The spin of four strongly repelling electrons on an eight-dot piece of the triangular lattice

The dots, with one orbital each, lie on a triangular grid:

 1           2
   3   4   5   6
     7   8

The 11 nearest-neighbour bonds are 3–4–5–6, 7–8, 1–3, 2–5, 2–6, 3–7, 4–7, 4–8 and 5–8. The Hamiltonian is H = −t Σ hᵢⱼ + U Σ nᵢ↑nᵢ↓, where hᵢⱼ = Σσ (c†ᵢσ cⱼσ + h.c.) hops along a bond. Here t = 1, so energies are in units of t.

This finite Hubbard model holds four electrons, and E(S) is its lowest energy with total spin S. Which spin does the ground state have at large U, and from which U on can that be proved?

Each U that suffices for the proof is rounded up, as are bounds marked ≤. Ratios come from the printed numbers.

The one-electron levels are −3.12489, −1.84776, −0.76537, 0.36333, 0.76537, 1, 1.76156 and 1.84776. The fully polarized state fills the lowest four, for an energy of −5.3747 at any U. Let T be the hopping, P project on states with no doubly occupied dot, and Q = 1 − P. At U = ∞ only PTP is left.

S | multiplets in P | in Q | lowest of T | lowest of PTP
0 | 140 | 196 | −9.9453 | −6.4924
1 | 210 | 168 | −8.8629 | −6.4261
2 | 70 | 0 | −5.3747 | −5.3747

The singlet wins at U = ∞, and since that state feels no repulsion, its energy E* ≈ −6.4924 is an upper bound at every U. For another spin, let γ be the height of PTP above E*, and κ the depth of T below E*, so that Q(H − E*)Q ≥ U − κ. With B = QTP, the Schur complement shows that this spin lies above E* once U > κ + ‖B(PTP − E*)⁻¹B†‖, and more crudely once U > κ + ‖B‖²/γ. For S = 1 the crude value is about 2.3705 + 14.60/0.0663. Keeping all of QHQ gives the exact U at which the spin passes E*. Each value is rounded up and verified (0.08 s in all), and covers every larger U. S = 2 has no states in Q, and stays above E*.

S | κ | γ | ‖B‖² | U that suffices: crude | with the resolvent | with all of QHQ
1 | 2.3705 | 0.0663 | 14.60 | 223 | 178 | 172

So the ground state is a singlet for every U ≥ 172. The crude test asks for 1.30 times that, and the resolvent for 1.03 times. The singlet's own energy is lower at finite U, and an upper bound found at one U holds for all smaller U. Using it in place of E* extends the proof a step at a time.

from U | E(0) ≤ | first other spin to reach it | proved down to U
172 | −6.5714 | 1 | 76.8
76.8 | −6.6672 | 1 | 45.1
45.1 | −6.7850 | 1 | 29.3
29.3 | −6.9321 | 1 | 19.8
19.8 | −7.1203 | 1 | 13.5
13.5 | −7.3642 | 1 | 8.88
8.88 | −7.7001 | 1 | 5.34
5.34 | −8.1754 | 1 | 2.47

Together these prove S = 0 for all U ≥ 2.47, where we stop. Uncertified values of E(S) − E*, for the spins that depend on U, are:

U | S = 0 | S = 1
5 | −1.747 | −1.252
10 | −1.106 | −0.797
20 | −0.622 | −0.435
50 | −0.265 | −0.152
100 | −0.135 | −0.046
200 | −0.068 | 0.009
500 | −0.027 | 0.043

Other electron numbers N < 8 go the same way. Near ties at U = ∞ are left undecided.

N | E* | other S | κ | γ | ‖B‖² | U with the resolvent | with all of QHQ
2 | −5.2068 (S = 0) | 1 | −0.2342 | 0.2342 | 0.00 | 0 | 0
3 | −6.2655 (S = 1/2) | 3/2 | −0.5275 | 0.5275 | 0.00 | 0 | 0
5 | −6.0975 (S = 1/2) | 3/2 | 2.4021 | 0.6670 | 14.50 | 22.4 | 17.3
5 | the same | 5/2 | −1.4882 | 1.4882 | 0.00 | 0 | 0
6 | −4.785 (S = 0 or 1, within 0.01) | – | – | – | – | – | –
7 | −2.8434 (S = 1/2) | 3/2 | 6.7386 | 0.0959 | 20.85 | 204 | 197
7 | the same | 5/2 | 3.8908 | 0.2412 | 13.71 | 59 | 53.8
7 | the same | 7/2 | −0.9956 | 0.9956 | 0.00 | 0 | 0